Which solvable potential comes closest to a potential that changes its power?

In the continuum in three dimensions, H = −∇² + V(r) (ħ = 1, mass ½), with V(r) = 30√(1 + r). With n radial nodes, bound the levels (n = 0, ℓ = 3), (n = 1, ℓ = 2), (n = 0, ℓ = 4) and (n = 0, ℓ = 6) by pointwise comparison with solvable potentials. Errors, in brackets, are relative to the kinetic energy.

Bounds are rounded outwards (lower ones down, upper ones up). Errors and the gap come from the printed numbers.

Let U be V plus the centrifugal term. If U − W ≥ c everywhere, min–max puts each level above c plus W's level, and U − W ≤ c puts it below. Each c is proved in interval arithmetic, for rounded parameters. Only some of the forms tried are listed. On each side the last is the best, leaving aside any that barely improves on a simpler one. Errors are measured from the middle of the node count's interval.

For n = 0, ℓ = 3, U = 30√(1 + r) + 12/r², and a validated node count gives 55.6781 < E < 55.6782, with a kinetic energy near 7.38.
- The Coulomb form, W = s(s − 1)/r² − b/r, has the level −b²/(2n + 2s)². With s = 4 and b = 21.4: W = 12/r² − 21.4/r and U − W ≥ 61.7, tightest at r ≈ 1.5. Adding −(21.4/8)² ≈ −7.156 gives E ≥ 54.54 (15%).
- The Pöschl–Teller form, W = α²s(s − 1)/sinh²(αr) − α²b(b + 1) sech²(αr), has the level −α²(b − s − 2n)² if b > s + 2n. With α = 0.39, s = 3.69 and b = 13: W = 1.50975981/sinh²(0.39r) − 27.6822 sech²(0.39r) and U − W ≥ 68.8163, tightest at r ≈ 2.0. Adding −(0.39·9.31)² ≈ −13.1834 gives E ≥ 55.632 (0.63%).
- From below, the search found no gain from moving s away from 4 in the Coulomb form.
- The oscillator form, W = s(s − 1)/r² + b²r², has the level b(4n + 2s + 1). With s = 4 and b = 1.67: W = 12/r² + 2.7889r² and U − W ≤ 41.244, tightest at r ≈ 1.7. Adding 1.67·9 ≈ 15.030 gives E ≤ 56.28 (8.2%).
- The trigonometric Rosen–Morse form, W = s(s − 1)α²/sin²(αr) − bα cot(αr), has the level −b²/(2n + 2s)² + α²(n + s)² inside a wall at π/α. With α = 0.59, s = 5.07 and b = 24: W = 7.18300869/sin²(0.59r) − 14.16 cot(0.59r) and U − W ≤ 52.3935, tightest at r ≈ 1.1 and 2.0. Adding 2.9913² − (24/10.14)² ≈ 3.3458 gives E ≤ 55.740 (0.84%).
- From above, the search found no gain from moving s away from 4 in the oscillator form.
The gap is 1.5%. This is how far the two best curves lie from U:
r | 0.84 | 1.2 | 1.6 | 2 | 2.6
probability inside r | 2% | 17% | 52% | 83% | 98%
Pöschl–Teller, below | 0.221 | 0.009 | 0.023 | 0.00003 | 0.206
trigonometric Rosen–Morse, above | 0.261 | 0.007 | 0.028 | 0.0005 | 0.369

For n = 1, ℓ = 2, U = 30√(1 + r) + 6/r², and a validated node count gives 57.950 < E < 57.951, with a kinetic energy near 7.93.
- Coulomb, with s = 3 and b = 21.3: W = 6/r² − 21.3/r and U − W ≥ 61.634, tightest at r ≈ 1.5. Adding −(21.3/8)² ≈ −7.089 gives E ≥ 54.54 (43%).
- Pöschl–Teller, with α = 0.4, s = 2.74 and b = 13: W = 0.762816/sinh²(0.4r) − 29.12 sech²(0.4r) and U − W ≥ 68.722, tightest at r ≈ 2.3. Adding −(0.4·8.26)² ≈ −10.916 gives E ≥ 57.80 (1.9%).
- Oscillator, with s = 3 and b = 1.53: W = 6/r² + 2.3409r² and U − W ≤ 42.639, tightest at r ≈ 1.9. Adding 1.53·11 ≈ 16.830 gives E ≤ 59.47 (19%).
- Trigonometric Rosen–Morse, with α = 0.61, s = 4.06 and b = 21.3: W = 4.62282156/sin²(0.61r) − 12.993 cot(0.61r) and U − W ≤ 53.08, tightest at r ≈ 0.80 and 2.3. Adding 3.0866² − (21.3/10.12)² ≈ 5.097 gives E ≤ 58.18 (2.9%).

For n = 0, ℓ = 4, U = 30√(1 + r) + 20/r², and a validated node count gives 58.9186 < E < 58.9187, with a kinetic energy near 8.21.
- Coulomb, with s = 5 and b = 28.2: W = 20/r² − 28.2/r and U − W ≥ 65.862, tightest at r ≈ 1.8. Adding −(28.2/10)² ≈ −7.9524 gives E ≥ 57.90 (12%).
- Pöschl–Teller, with α = 0.34, s = 4.62 and b = 15.6: W = 1.93334064/sinh²(0.34r) − 29.935776 sech²(0.34r) and U − W ≥ 72.8232, tightest at r ≈ 1.4 and 2.2. Adding −(0.34·10.98)² ≈ −13.9368 gives E ≥ 58.886 (0.40%).
- Oscillator, with s = 5 and b = 1.51: W = 20/r² + 2.2801r² and U − W ≤ 42.859, tightest at r ≈ 1.9. Adding 1.51·11 ≈ 16.610 gives E ≤ 59.47 (6.7%).
- Trigonometric Rosen–Morse, with α = 0.5, s = 6.31 and b = 31.7: W = 8.376525/sin²(0.5r) − 15.85 cot(0.5r) and U − W ≤ 55.3189, tightest at r ≈ 1.4 and 2.2. Adding 3.155² − (31.7/12.62)² ≈ 3.6445 gives E ≤ 58.964 (0.55%).

For n = 0, ℓ = 6, U = 30√(1 + r) + 42/r², and a validated node count gives 64.6013 < E < 64.6014, with a kinetic energy near 9.63.
- Coulomb, with s = 7 and b = 43.1: W = 42/r² − 43.1/r and U − W ≥ 73.235, tightest at r ≈ 2.3. Adding −(43.1/14)² ≈ −9.478 gives E ≥ 63.75 (8.8%).
- Pöschl–Teller, with α = 0.26, s = 6.42 and b = 22.4: W = 2.35223664/sinh²(0.26r) − 35.433216 sech²(0.26r) and U − W ≥ 81.8351, tightest at r ≈ 3.0. Adding −(0.26·15.98)² ≈ −17.2624 gives E ≥ 64.572 (0.30%).
- Oscillator, with s = 7 and b = 1.31: W = 42/r² + 1.7161r² and U − W ≤ 45.434, tightest at r ≈ 2.4. Adding 1.31·15 ≈ 19.650 gives E ≤ 65.09 (5.1%).
- Trigonometric Rosen–Morse, with α = 0.38, s = 8.87 and b = 49.9: W = 10.08011636/sin²(0.38r) − 18.962 cot(0.38r) and U − W ≤ 61.1781, tightest at r ≈ 1.9 and 2.8. Adding 3.3706² − (49.9/17.74)² ≈ 3.4488 gives E ≤ 64.627 (0.27%).

By these comparisons, the step from (n = 0, ℓ = 3) up to (n = 1, ℓ = 2) is between 2.06 and 2.55, which proves their order.